Kerr modes with pair hopping on a square

The a are boson annihilation operators, with no limit on the numbers n = a†a. Enclose the lowest eigenvalue E₀ of
  (a) H = 5a₁†²a₁² + 5a₂†²a₂² + 5a₃†²a₃² + 5a₄†²a₄² − (12a₁ + 12a₂ + 12a₃ + 12a₄ + a₂†²a₁² + a₄†²a₁² + a₃†²a₂² + a₄†²a₃² + h.c.)
  (b) H = 4a₁†a₁ + 4a₂†a₂ + 6a₃†a₃ + 4a₄†a₄ + 5a₁†²a₁² + 3a₂†²a₂² + 3a₃†²a₃² + 3a₄†²a₄² − (4a₁ + 4a₂ + 4a₃ + 4a₄ + a₂†²a₁² + a₄†²a₁² + a₃†²a₂² + a₄†²a₃² + h.c.)
  (c) H = −2a₁†a₁ − 2a₂†a₂ − 2a₃†a₃ − 2a₄†a₄ + 4a₁†²a₁² + 4a₂†²a₂² + 4a₃†²a₃² + 4a₄†²a₄² − (8a₁ + 8a₂ + 8a₃ + 8a₄ + a₂†²a₁² + a₄†²a₁² + a₃†²a₂² + a₄†²a₃² + h.c.)
  (d) H = 2a₁†a₁ + 2a₂†a₂ + 2a₃†a₃ + 2a₄†a₄ + 3a₁†²a₁² + 3a₂†²a₂² + 3a₃†²a₃² + 3a₄†²a₄² − (4a₁ + 4a₂ + 4a₃ + 4a₄ + a₂†²a₁² + a₄†²a₁² + a₃†²a₂² + a₄†²a₃² + h.c.)

Bounds are rounded outwards (lower ones down, upper ones up). Percentages come from the rounded numbers as printed.

(a) With |A|² = A†A, put each term that changes the n's into a square:
  |a₁² − a₂²|² = a₁†²a₁² + a₂†²a₂² − (a₂†²a₁² + h.c.)
  |a₁² − a₄²|² = a₁†²a₁² + a₄†²a₄² − (a₄†²a₁² + h.c.)
  |a₂² − a₃²|² = a₂†²a₂² + a₃†²a₃² − (a₃†²a₂² + h.c.)
  |a₃² − a₄²|² = a₃†²a₃² + a₄†²a₄² − (a₄†²a₃² + h.c.)
  2|−3 + 2a₁|² = 18 + 8a₁†a₁ − (12a₁ + h.c.)
  2|−3 + 2a₂|² = 18 + 8a₂†a₂ − (12a₂ + h.c.)
  2|−3 + 2a₃|² = 18 + 8a₃†a₃ − (12a₃ + h.c.)
  2|−3 + 2a₄|² = 18 + 8a₄†a₄ − (12a₄ + h.c.)
Since a†²a² = n(n − 1), what is left is −72 and a function of each whole number n:
  3n₁(n₁ − 1) − 8n₁ ≥ −10, at n₁ = 2
  3n₂(n₂ − 1) − 8n₂ ≥ −10, at n₂ = 2
  3n₃(n₃ − 1) − 8n₃ ≥ −10, at n₃ = 2
  3n₄(n₄ − 1) − 8n₄ ≥ −10, at n₄ = 2
The squares are nonnegative, so adding all this gives E₀ ≥ −112.

For an upper bound, take coherent states with α = (1.2, 1.2, 1.2, 1.2), which replace each a and a† by its α. Then ⟨H⟩ = 5·2.0736 + 5·2.0736 + 5·2.0736 + 5·2.0736 − 24·1.2 − 24·1.2 − 24·1.2 − 24·1.2 − 2·2.0736 − 2·2.0736 − 2·2.0736 − 2·2.0736 = −90.3168.

Hence −112 ≤ E₀ ≤ −90.3168, a gap of 24% of the trial energy's depth below the vacuum (at 0).

(b) Take
  |a₁² − a₂²|² = a₁†²a₁² + a₂†²a₂² − (a₂†²a₁² + h.c.)
  |a₁² − a₄²|² = a₁†²a₁² + a₄†²a₄² − (a₄†²a₁² + h.c.)
  |a₂² − a₃²|² = a₂†²a₂² + a₃†²a₃² − (a₃†²a₂² + h.c.)
  |a₃² − a₄²|² = a₃†²a₃² + a₄†²a₄² − (a₄†²a₃² + h.c.)
  4|−1 + a₁|² = 4 + 4a₁†a₁ − (4a₁ + h.c.)
  4|−1 + a₂|² = 4 + 4a₂†a₂ − (4a₂ + h.c.)
  (2/3)|−2 + 3a₃|² = 8/3 + 6a₃†a₃ − (4a₃ + h.c.)
  4|−1 + a₄|² = 4 + 4a₄†a₄ − (4a₄ + h.c.)
What is left is −44/3 and
  3n₁(n₁ − 1) ≥ 0, at n₁ = 0
  n₂(n₂ − 1) ≥ 0, at n₂ = 0
  n₃(n₃ − 1) ≥ 0, at n₃ = 0
  n₄(n₄ − 1) ≥ 0, at n₄ = 0
So E₀ ≥ −44/3 ≥ −14.6667.

For an upper bound, take coherent states with α = (0.6, 0.8, 0.6, 0.8). Then ⟨H⟩ = 4·0.36 + 4·0.64 + 6·0.36 + 4·0.64 + 5·0.1296 + 3·0.4096 + 3·0.1296 + 3·0.4096 − 8·0.6 − 8·0.8 − 8·0.6 − 8·0.8 − 2·0.2304 − 2·0.2304 − 2·0.2304 − 2·0.2304 = −12.0288.

Hence −14.6667 ≤ E₀ ≤ −12.0288, a gap of 22% of the trial energy's depth below the vacuum (at 0).

(c) Take
  |a₁² − a₂²|² = a₁†²a₁² + a₂†²a₂² − (a₂†²a₁² + h.c.)
  |a₁² − a₄²|² = a₁†²a₁² + a₄†²a₄² − (a₄†²a₁² + h.c.)
  |a₂² − a₃²|² = a₂†²a₂² + a₃†²a₃² − (a₃†²a₂² + h.c.)
  |a₃² − a₄²|² = a₃†²a₃² + a₄†²a₄² − (a₄†²a₃² + h.c.)
  (4/3)|−3 + 2a₁|² = 12 + (16/3)a₁†a₁ − (8a₁ + h.c.)
  (4/3)|−3 + 2a₂|² = 12 + (16/3)a₂†a₂ − (8a₂ + h.c.)
  (4/3)|−3 + 2a₃|² = 12 + (16/3)a₃†a₃ − (8a₃ + h.c.)
  (4/3)|−3 + 2a₄|² = 12 + (16/3)a₄†a₄ − (8a₄ + h.c.)
What is left is −48 and
  2n₁(n₁ − 1) − (22/3)n₁ ≥ −32/3, at n₁ = 2
  2n₂(n₂ − 1) − (22/3)n₂ ≥ −32/3, at n₂ = 2
  2n₃(n₃ − 1) − (22/3)n₃ ≥ −32/3, at n₃ = 2
  2n₄(n₄ − 1) − (22/3)n₄ ≥ −32/3, at n₄ = 2
So E₀ ≥ −272/3 ≥ −90.6667.

For an upper bound, take coherent states with α = (1.5, 1.5, 1.5, 1.5). Then ⟨H⟩ = −2·2.25 − 2·2.25 − 2·2.25 − 2·2.25 + 4·5.0625 + 4·5.0625 + 4·5.0625 + 4·5.0625 − 16·1.5 − 16·1.5 − 16·1.5 − 16·1.5 − 2·5.0625 − 2·5.0625 − 2·5.0625 − 2·5.0625 = −73.5.

Hence −90.6667 ≤ E₀ ≤ −73.5, a gap of 23% of the trial energy's depth below the vacuum (at 0).

(d) Take
  |a₁² − a₂²|² = a₁†²a₁² + a₂†²a₂² − (a₂†²a₁² + h.c.)
  |a₁² − a₄²|² = a₁†²a₁² + a₄†²a₄² − (a₄†²a₁² + h.c.)
  |a₂² − a₃²|² = a₂†²a₂² + a₃†²a₃² − (a₃†²a₂² + h.c.)
  |a₃² − a₄²|² = a₃†²a₃² + a₄†²a₄² − (a₄†²a₃² + h.c.)
  4|−1 + a₁|² = 4 + 4a₁†a₁ − (4a₁ + h.c.)
  4|−1 + a₂|² = 4 + 4a₂†a₂ − (4a₂ + h.c.)
  4|−1 + a₃|² = 4 + 4a₃†a₃ − (4a₃ + h.c.)
  4|−1 + a₄|² = 4 + 4a₄†a₄ − (4a₄ + h.c.)
What is left is −16 and
  n₁(n₁ − 1) − 2n₁ ≥ −2, at n₁ = 1
  n₂(n₂ − 1) − 2n₂ ≥ −2, at n₂ = 1
  n₃(n₃ − 1) − 2n₃ ≥ −2, at n₃ = 1
  n₄(n₄ − 1) − 2n₄ ≥ −2, at n₄ = 1
So E₀ ≥ −24.

For an upper bound, take coherent states with α = (1, 1, 1, 1). Then ⟨H⟩ = 2 + 2 + 2 + 2 + 3 + 3 + 3 + 3 − 8 − 8 − 8 − 8 − 2 − 2 − 2 − 2 = −20.

Hence −24 ≤ E₀ ≤ −20, a gap of 20% of the trial energy's depth below the vacuum (at 0).